Four neutrons in the 0f7/2 shell with a delta force: bounds on the lowest I = 2 level

Four neutrons occupy one j = 7/2 orbit, a finite basis of 8 states, as in the simplest model of ⁴⁴Ca on a ⁴⁰Ca core. In MeV,
H = −2 n₀ − 0.48 n₂ − 0.23 n₄ − 0.12 n₆,
where n_J counts the pairs of angular momentum J = 0, 2, …, 6. The pair energies are those of an attractive contact force, scaled and rounded. Bound E, the lowest of the two levels with total spin I = 2.

After allowing for any numerical error, bounds are rounded outwards (lower ones down, upper ones up). Gaps and percentages come from the printed numbers.

⟨H⟩ depends only on the mean n_J ≥ 0, so minimizing it under any conditions that every state obeys bounds E from below. There are 4·3/2 = 6 pairs, so E ≥ 6·(−2) = −12. Written as a sum over pairs, I² fixes X = 6 n₂ + 20 n₄ + 42 n₆ at I(I + 1) + 4·2·j(j + 1) = 6 + 126 = 132. These sum rules give −6.092, at n₀ = 20/7 and n₆ = 22/7.

The square of the rank-k multipole operator (k = 2, …, 7) can't be negative. Recoupled into pairs, it is G_k = 4 + 2 Σ R_k(J) n_J ≥ 0, with R_k(J) = −8{7/2 7/2 J; 7/2 7/2 k} (a 6j symbol). With v particles unpaired (the seniority), the quasi-spin Casimir gives n₀ = (4 − v)(6 − v)/16. The levels divide into 1 with v = 2 and 1 with v = 4, so n₀ ≤ 1/2.

Of these 7 inequalities the minimum violates four. Each step imposes the violated one that raises the bound most. Bounds come from the unrounded minima.
1. Imposing n₀ ≤ 1/2 gives E ≥ −2.650, at n₀ = 1/2, n₂ = 11/4 and n₆ = 11/4. In its place, G₃ (which was −5.0) would give −4.296, G₇ (which was −1.7) would give −4.427 and G₅ (which was −2.5) would give −4.978.
2. G₃ = 4 − (462 n₀ + 22 n₂ − 202 n₄ + 238 n₆)/231 is −2/21 there. Imposing G₃ ≥ 0 gives E ≥ −2.643, at n₀ = 1/2, n₂ ≈ 2.71, n₄ = 1/14 and n₆ = 49/18.
Now all 7 hold. The linear program's multipliers give a certificate, in which no term after the first is negative in this sector. Using Σ n_J = 6,
H = −3699/1400 + (129/100) (1/2 − n₀) + (33/400) G₃ + (17/1400) (X − 132) ≥ −3699/1400.
Leaving out one group at a time, the linear program falls to −3.842 without seniority and to −2.650 without the odd-rank G_k, and can spare the even-rank G_k.

Trial states in this sector bound E from above. The best I = 2 vector in 7 determinants (10 ms), with n_J ≈ 0.50, 1.83, 1.50, 2.17, gives E ≤ −2.4849. (The state of seniority 2 does as well, to three decimals.) (A state of greatest G₂ does as well, to three decimals.) The best vector's excess of 0.1581 MeV over −2.643 comes from the certificate's terms (multiplier times value in the unrounded state), led by (33/400)·1.90 for G₃ (99%). The other 1% is rounding.

For O of the form a†a†a† (T1) or a†a†a (T2), the three-body terms of O†O + OO† ≥ 0 cancel, which leaves 16 matrix conditions on the n_J, of size ≤ 4. Step 2 violates nine, above all T2 at rank 1/2. That one implies −16 n₀ + 3 n₂ + 38 n₄ − 15 n₆ ≥ 0, where step 2 has −38, and this cut alone gives −2.543. With all 16, a minimum (uncertified) has n_J ≈ 0.50, 1.83, 1.50, 2.17.
conditions | E ≥ | gap | time
sum rules | −6.092 | 192% | <1 ms
linear program | −2.643 | 8.4% | 1 ms
+ T1 | −2.4851 | 0.011% | 20 ms
+ T2 | −2.4851 | 0.011% | 30 ms
Gaps to the upper bound are shares of the 1.88 MeV spread of the pair energies. So −2.4851 ≤ E ≤ −2.4849 MeV, with the lower bound from the T1 row, whose own certificate isn't printed.

Adding ⟨H⟩ ≤ −2.48 and extremizing each n_J encloses its mean in the true lowest state.
J | linear program | + T1, T2
0 | 0.38 to 0.50 | 0.49 to 0.50
2 | 1.80 to 2.89 | 1.80 to 1.84
4 | 0.00 to 1.55 | 1.49 to 1.55
6 | 2.14 to 2.75 | 2.14 to 2.17
An average state has n₀ = 3/14, so the lowest one has at least 2.2 times as many J = 0 pairs.